The two lowest ¹S levels of O⁶⁺, with all forces screened at κ = 2

Two electrons move in continuous space around a fixed nucleus of charge 8. In atomic units,
H = p₁²/2 + p₂²/2 − 8exp(−2r₁)/r₁ − 8exp(−2r₂)/r₂ + exp(−2r₁₂)/r₁₂.
The ¹S sector has L = 0, even parity and symmetry in the positions of 1 and 2. Its continuum starts at E∞, the screened 1s energy of O⁷⁺. Enclose its lowest levels E₁ ≤ E₂, relative to the binding energies Bₖ = E∞ − Eₖ, taking the bound on E₃ from a homotopy.

Bounds and the final ranges are rounded outwards (lower ends down, upper ends up). Gaps and shortfalls come from the printed numbers, unless stated otherwise.

The start. Dropping exp(−2r₁₂)/r₁₂ leaves H(0), two electrons in −8exp(−2r)/r. Counting nodes in interval arithmetic gives −18.618853602 ≤ E∞ ≤ −18.618853601. Every other orbital lies above −0.22, and twice that exceeds E∞, so below E∞ one electron stays in 1s. Screening raises a level by between 0 and 16:
orbital | Coulomb | screened ≥ | Coulomb + 16
1s | −32.00000 | −18.61886 | −16.00000
2s | −8.00000 | −0.21734 | 8.00000
There is no 3s level below −0.001.
Adding E∞, the lowest ¹S levels of H(0) are at least −37.23772 (1s²), −18.83620 (1s2s) and −18.61986 (all the rest).

The homotopy. H(t) = H(0) + t exp(−2r₁₂)/r₁₂ increases with t, so E₃ ≥ −18.61986, which is H(0)'s bound, holds at t = 1 too, with no intermediate step.

Temple and Lehmann. Take the bound on E₃ as ρ = −18.61986. No level lies between E₂ and ρ, so (H − E₂)(H + 18.61986) ≥ 0. Any ψ with ⟨H⟩ < −18.61986 and variance σ² then gives E₂ ≥ ⟨H⟩ − σ²/(−18.61986 − ⟨H⟩). Temple's bound uses the second Rayleigh–Ritz function, and Lehmann's the function that maximizes the right-hand side, among
ψ = P(Ω) exp(−8r₁ − 1.6r₂) + P(Ω − 2) exp(−12r₁ − 12r₂) + (1 ↔ 2),
where each P(n) is any polynomial of degree n in r₁, r₂, r₁₂ (absent for n < 0). The table gives the Ritz upper bound, that function's variance, the two lower bounds, and the gap from Lehmann to Ritz.
Ω | terms | Ritz | σ² | Temple | Lehmann | gap/B₂ | seconds
1 | 4 | −18.515 | 5.09 | – | – | – | 0.04
2 | 11 | −18.568 | 5.32 | – | – | – | 0.1
3 | 23 | −18.6496 | 0.768 | −45 | −26.9 | 200 | 0.2
4 | 42 | −18.6545 | 0.353 | −29 | −19.33 | 17 | 0.4
5 | 69 | −18.6580 | 0.0517 | −20.1 | −18.757 | 2.5 | 1
6 | 106 | −18.6588 | 0.0375 | −19.63 | −18.673 | 0.35 | 2
7 | 154 | −18.6592 | 0.0136 | −19.01 | −18.6632 | 0.099 | 4
Up to Ω = 2 the Ritz value exceeds −18.61986, so no lower bound is given. At Ω = 3, by the unrounded values, Lehmann gives up about 0.0027 in ⟨H⟩ to cut σ² from 0.768 to 0.221. Interval arithmetic certifies −18.6632 ≤ E₂ ≤ −18.6592, and the upper bound gives the scale B₂ ≈ 0.0403.

Uncertified moments of three trial functions for E₂, where a cusp is the mean logarithmic slope of ψ at contact:
function | Ritz, Ω = 3 | Lehmann, Ω = 3 | Ritz, Ω = 7
⟨r₁⟩ = ⟨r₂⟩ | 1.145 | 1.128 | 1.345
⟨r₁₂⟩ | 2.104 | 2.071 | 2.504
⟨1/r₁₂⟩ | 0.6898 | 0.6858 | 0.6330
cusp in r₁ (Kato's value: −8) | −7.973 | −7.995 | −8.003
cusp in r₁₂ (Kato's value: 0.5) | 0.270 | 0.340 | 0.466

Level 1. The lower bound on E₂, rounded down, now serves as ρ = −18.7, with
ψ = P(Ω) exp(−8r₁ − 8r₂) + P(Ω − 2) exp(−18r₁ − 18r₂) + (1 ↔ 2).
Ω | terms | Ritz | σ² | Temple | Lehmann | gap/B₁ | seconds
0 | 1 | −33.6 | 26.9 | −35.5 | −35.5 | 0.12 | 0.02
1 | 3 | −34.074 | 14.1 | −35.00 | −34.35 | 0.018 | 0.04
2 | 8 | −34.1379 | 0.548 | −34.174 | −34.151 | 8.4e-4 | 0.1
3 | 16 | −34.1386 | 0.104 | −34.1454 | −34.1422 | 2.3e-4 | 0.2
5 | 47 | −34.138833 | 0.00274 | −34.13902 | −34.13894 | 6.9e-6 | 0.8
7 | 104 | −34.13883577 | 8.75e-5 | −34.1388415 | −34.1388390 | 2.1e-7 | 2
At Ω = 2, by the unrounded values, Lehmann gives up about 0.0011 in ⟨H⟩ to cut σ² from 0.548 to 0.216. So −34.1388390 ≤ E₁ ≤ −34.13883577, and the upper bound gives the scale B₁ ≈ 15.52.

A certificate of 8 terms:
ψ = (1 + 3.6r₂² − 0.87r₁r₂ + 1.9r₂r₁₂ − 0.45r₁₂²) exp(−8r₁ − 8r₂) + (−6.7r₁r₂ + 13r₂r₁₂ + 69r₁r₂r₁₂) exp(−18r₁ − 18r₂) + (1 ↔ 2)
has ⟨H⟩ ≈ −34.1303 and σ² ≈ 0.604. Subtracting 0.604/15.4303 gives E₁ ≥ −34.170, which is 0.0020 B₁ short of the upper bound. Refitting without each term in turn, with unrounded coefficients, multiplies the shortfall by 480, 8.7, 2.6, 4.1, 2.1, 1.5, 5.0, 2.1.

Where the slack in E₁ is. By quadrature, each range of the larger distance holds these shares of the Ritz function's probability and variance:
max(r₁, r₂) | probability at Ω = 5 | σ² at Ω = 2 | σ² at Ω = 5
below 0.06 | 0.4% | 29.2% | 9.3%
0.06 to 0.1 | 3.0% | 31.7% | 6.4%
0.1 to 0.3 | 61.2% | 29.6% | 67.5%
0.3 to 0.8 | 35.2% | 8.7% | 15.6%
above 0.8 | 0.2% | 0.8% | 1.2%

What follows. One unit of energy is about 27.211 eV, and the approximate values come from the lower ends. The last 2 columns show how far each lower bound falls short of the best upper one, divided by that level's scale.
k | Bₖ | ≈ Bₖ in eV | H(0) | Lehmann
1 | 15.51998216 to 15.51998540 | 422 | 0.20 | 2.1e-7
2 | 0.0403 to 0.0444 | 1.10 | 4.4 | 0.099
Any third ¹S level is bound by at most 0.0011.